A sum of squares for an Anderson impurity model on a square

The operator cᵢσ removes an electron of spin σ, with nᵢσ = c†ᵢσcᵢσ and nᵢ = nᵢ↑ + nᵢ↓. Summing over both spins, over all sites and over the bonds 1–2, 1–4, 2–3, 3–4, H = −Σ t(c†ᵢσcⱼσ + h.c.) + Σ U nᵢ↑nᵢ↓ + Σ ε nᵢ. There are N particles. Enclose the lowest eigenvalue E₀ for
  (a) t = 1; U = 6 on site 1 and 0 elsewhere; ε = −2 on site 1 and 0 elsewhere; N = 2
  (b) t = 2; U = 6 on site 1 and 0 elsewhere; ε = −5 on site 1 and 0 elsewhere; N = 5

Bounds are rounded outwards (lower ones down, upper ones up). Unless stated otherwise, percentages come from the rounded numbers as printed.

(a) The aim is to write the energy as a constant plus squares A†A, whose means cannot be negative. H is unchanged by complex conjugation, ↑ ↔ ↓ and the site permutation (2 4). Average the ground state over the group that these generate, and write ≃ between operators that then have equal means. Then H ≃ −4n₁↑ − 8c†₁↑c₂↑ − 8c†₂↑c₃↑ + 6n₁↑n₁↓. Take
  A₁ = 3c₁↑ − 3c₂↑ + 9c₃↑ − 9c₄↑ − 2n₁↓c₁↑
    A₁†A₁ = 9n₁↑ + 9n₂↑ + 81n₃↑ + 81n₄↑ − 8n₁↑n₁↓ − (9c†₁↑c₂↑ − 27c†₁↑c₃↑ + 27c†₁↑c₄↑ + 27c†₂↑c₃↑ − 27c†₂↑c₄↑ + 81c†₃↑c₄↑ − 6n₁↓c†₁↑c₂↑ + 18n₁↓c†₁↑c₃↑ − 18n₁↓c†₁↑c₄↑ + h.c.) ≃ 9n₁↑ + 90n₂↑ + 81n₃↑ − 72c†₁↑c₂↑ + 54c†₁↑c₃↑ − 216c†₂↑c₃↑ + 54c†₂↑c₄↑ − 8n₁↑n₁↓ + 48n₁↑c†₁↓c₂↓ − 36n₁↑c†₁↓c₃↓
  A₂ = 6c†₁↑ + 4c†₂↑ + 3c†₃↑ + 4c†₄↑ − 4n₁↓c†₁↑
    A₂†A₂ = 77 − 36n₁↑ − 32n₁↓ − 16n₂↑ − 9n₃↑ − 16n₄↑ + 32n₁↑n₁↓ − (24c†₁↑c₂↑ + 18c†₁↑c₃↑ + 24c†₁↑c₄↑ + 12c†₂↑c₃↑ + 16c†₂↑c₄↑ + 12c†₃↑c₄↑ − 16n₁↓c†₁↑c₂↑ − 12n₁↓c†₁↑c₃↑ − 16n₁↓c†₁↑c₄↑ + h.c.) ≃ 77 − 68n₁↑ − 32n₂↑ − 9n₃↑ − 96c†₁↑c₂↑ − 36c†₁↑c₃↑ − 48c†₂↑c₃↑ − 32c†₂↑c₄↑ + 32n₁↑n₁↓ + 64n₁↑c†₁↓c₂↓ + 24n₁↑c†₁↓c₃↓
  A₃ = n₁↑ − 2c†₁↑c₂↑ + 2n₁↑n₁↓
    A₃†A₃ = n₁↑ + 4n₂↑ + 8n₁↑n₁↓ − 4n₁↑n₂↑ − (2c†₁↑c₂↑ + 4n₁↓c†₁↑c₂↑ + h.c.) ≃ n₁↑ + 4n₂↑ − 4c†₁↑c₂↑ + 8n₁↑n₁↓ − 4n₁↑n₂↑ − 8n₁↑c†₁↓c₂↓
  (Σn − 2) ≃ −2 + 2n₁↑ + 4n₂↑ + 2n₃↑, whose mean is 0
Let W = 2A₁†A₁ + 3A₂†A₂ + 36A₃†A₃ − 69(Σn − 2), and compare it with the energy term by term:
operator | coefficient in W | in 72H
c†₁↑c₂↑ | 2·(−72) + 3·(−96) + 36·(−4) = −576 | −576
c†₂↑c₃↑ | 2·(−216) + 3·(−48) = −576 | −576
n₁↑n₁↓ | 2·(−8) + 3·32 + 36·8 = 368 | 432
n₁↑ | 2·9 + 3·(−68) + 36 − 69·2 = −288 | −288
n₂↑ | 2·90 + 3·(−32) + 36·4 − 69·4 = −48 | 0
c†₂↑c₄↑ | 2·54 + 3·(−32) = 12 | 0
n₁↑c†₁↓c₂↓ | 2·48 + 3·64 + 36·(−8) = 0 | 0
n₃↑ | 2·81 + 3·(−9) − 69·2 = −3 | 0
n₁↑c†₁↓c₃↓ | 2·(−36) + 3·24 = 0 | 0
c†₁↑c₃↑ | 2·54 + 3·(−36) = 0 | 0
n₁↑n₂↑ | 36·(−4) = −144 | 0
1 | 3·77 − 69·(−2) = 369 | 0
So 72H ≃ W − 369 + 48n₂↑ + 3n₃↑ − 12c†₂↑c₄↑ + 64n₁↑n₁↓ + 144n₁↑n₂↑. As ⟨W⟩ ≥ 0 and products of n's have means in [0, 1] and the other terms in [−½, ½], E₀ ≥ (−369 − 6)/72 = −125/24 ≥ −5.2084.

For an upper bound, fill the orbital (1, 1, 1, 1) with both spins. Then γᵢⱼ = ⟨c†ᵢcⱼ⟩ for one spin is the sum of vᵢvⱼ/|v|² over the orbitals v, so γ₁₁ = γ₂₂ = γ₃₃ = γ₄₄ = γ₁₂ = γ₁₄ = γ₂₃ = γ₃₄ = 1/4. By Wick's theorem, ⟨nᵢnⱼ⟩ = γᵢᵢγⱼⱼ − γᵢⱼ², without the last term for opposite spins, so ⟨n₁↑n₁↓⟩ = 1/16. This gives −16·(1/4) = −4 from the hopping, 6·(1/16) = 3/8 from the interaction and −4·(1/4) = −1 from the site terms. So ⟨H⟩ = −37/8 = −4.625.

Hence −5.2084 ≤ E₀ ≤ −4.625, a gap of 15% of the energy that the trial state gains by hopping (4). Numerically (uncertified) E₀ ≈ −4.9265, so the upper bound has 52% of the slack. Of the unrounded lower bound's slack in the ground state, in shares rounded to add up, the squares in turn hold 4%, 10%, 4%, and the leftover terms 82%.

(b) Average as before. Then H ≃ −10n₁↑ − 16c†₁↑c₂↑ − 16c†₂↑c₃↑ + 6n₁↑n₁↓. Take
  A₁ = 6c₁↑ − 8c₂↑ + 9c₃↑ − 8c₄↑ + 3n₁↓c₁↑
    A₁†A₁ = 36n₁↑ + 64n₂↑ + 81n₃↑ + 64n₄↑ + 45n₁↑n₁↓ − (48c†₁↑c₂↑ − 54c†₁↑c₃↑ + 48c†₁↑c₄↑ + 72c†₂↑c₃↑ − 64c†₂↑c₄↑ + 72c†₃↑c₄↑ + 24n₁↓c†₁↑c₂↑ − 27n₁↓c†₁↑c₃↑ + 24n₁↓c†₁↑c₄↑ + h.c.) ≃ 36n₁↑ + 128n₂↑ + 81n₃↑ − 192c†₁↑c₂↑ + 108c†₁↑c₃↑ − 288c†₂↑c₃↑ + 128c†₂↑c₄↑ + 45n₁↑n₁↓ − 96n₁↑c†₁↓c₂↓ + 54n₁↑c†₁↓c₃↓
  A₂ = 9c†₁↑ + 3c†₂↑ + 2c†₃↑ + 4c†₄↑ − 6n₁↓c†₁↑
    A₂†A₂ = 110 − 81n₁↑ − 72n₁↓ − 9n₂↑ − 4n₃↑ − 16n₄↑ + 72n₁↑n₁↓ − (27c†₁↑c₂↑ + 18c†₁↑c₃↑ + 36c†₁↑c₄↑ + 6c†₂↑c₃↑ + 12c†₂↑c₄↑ + 8c†₃↑c₄↑ − 18n₁↓c†₁↑c₂↑ − 12n₁↓c†₁↑c₃↑ − 24n₁↓c†₁↑c₄↑ + h.c.) ≃ 110 − 153n₁↑ − 25n₂↑ − 4n₃↑ − 126c†₁↑c₂↑ − 36c†₁↑c₃↑ − 28c†₂↑c₃↑ − 24c†₂↑c₄↑ + 72n₁↑n₁↓ + 84n₁↑c†₁↓c₂↓ + 24n₁↑c†₁↓c₃↓
  A₃ = 4c†₂↑ + 9c†₃↑ + 7c†₄↑ + 7n₁↓c†₁↑
    A₃†A₃ = 146 + 49n₁↓ − 16n₂↑ − 81n₃↑ − 49n₄↑ − 49n₁↑n₁↓ − (36c†₂↑c₃↑ + 28c†₂↑c₄↑ + 63c†₃↑c₄↑ + 28n₁↓c†₁↑c₂↑ + 63n₁↓c†₁↑c₃↑ + 49n₁↓c†₁↑c₄↑ + h.c.) ≃ 146 + 49n₁↑ − 65n₂↑ − 81n₃↑ − 198c†₂↑c₃↑ − 56c†₂↑c₄↑ − 49n₁↑n₁↓ − 154n₁↑c†₁↓c₂↓ − 126n₁↑c†₁↓c₃↓
  (Σn − 5) ≃ −5 + 2n₁↑ + 4n₂↑ + 2n₃↑, whose mean is 0
Let W = A₁†A₁ + 3A₂†A₂ + A₃†A₃ + 6(Σn − 5):
operator | in W | in 36H
c†₁↑c₂↑ | −192 + 3·(−126) = −570 | −576
c†₂↑c₃↑ | −288 + 3·(−28) − 198 = −570 | −576
n₁↑n₁↓ | 45 + 3·72 − 49 = 212 | 216
n₁↑ | 36 + 3·(−153) + 49 + 6·2 = −362 | −360
c†₁↑c₃↑ | 108 + 3·(−36) = 0 | 0
n₂↑ | 128 + 3·(−25) − 65 + 6·4 = 12 | 0
c†₂↑c₄↑ | 128 + 3·(−24) − 56 = 0 | 0
n₁↑c†₁↓c₂↓ | −96 + 3·84 − 154 = 2 | 0
n₃↑ | 81 + 3·(−4) − 81 + 6·2 = 0 | 0
n₁↑c†₁↓c₃↓ | 54 + 3·24 − 126 = 0 | 0
1 | 3·110 + 146 + 6·(−5) = 446 | 0
So 36H ≃ W − 446 + 2n₁↑ − 12n₂↑ − 6c†₁↑c₂↑ − 6c†₂↑c₃↑ + 4n₁↑n₁↓ − 2n₁↑c†₁↓c₂↓. Thus E₀ ≥ (−446 − 12 − 3 − 3 − 1)/36 = −155/12 ≥ −12.9167.

For an upper bound, take the state (unnormalized; a ket lists its sites' occupations 0, ↑, ↓ or 2, and its own creation operators stand in the order of those sites, ↑ before ↓):
  2|220↑⟩ + 2|2↑02⟩ − 2|↑220⟩ − 4|↑2↑↓⟩ + 3|↑2↓↑⟩ − 5|↑202⟩ + 2|↑↑2↓⟩ − 3|↑↑↓2⟩ − 2|↑↓2↑⟩ + 4|↑↓↑2⟩ − 2|↑022⟩ + 2|02↑2⟩ on sites 1, 2, 3 and 4, with ⟨c†₁↑c₂↑⟩ = ⟨c†₁↑c₄↑⟩ = ⟨n₁↑n₁↓⟩ = ⟨n₁↓⟩ = 8/103, ⟨c†₁↓c₂↓⟩ = ⟨c†₁↓c₄↓⟩ = 10/103, ⟨c†₂↑c₃↑⟩ = ⟨c†₃↑c₄↑⟩ = 32/103, ⟨c†₂↓c₃↓⟩ = ⟨c†₃↓c₄↓⟩ = 31/103, ⟨n₁↑⟩ = 99/103
This gives −8·(8/103) − 8·(10/103) − 8·(32/103) − 8·(31/103) = −648/103 from the hopping, 6·(8/103) = 48/103 from the interaction and −5·(99/103) − 5·(8/103) = −535/103 from the site terms. So ⟨H⟩ = −1135/103 ≤ −11.0194.

Hence −12.9167 ≤ E₀ ≤ −11.0194, a gap of 30% of the energy that the trial state gains by hopping (6.291). Numerically E₀ ≈ −12.2705, so the upper bound has 66% of the slack. The squares hold 8%, 20%, 34%, and the leftover terms 38%.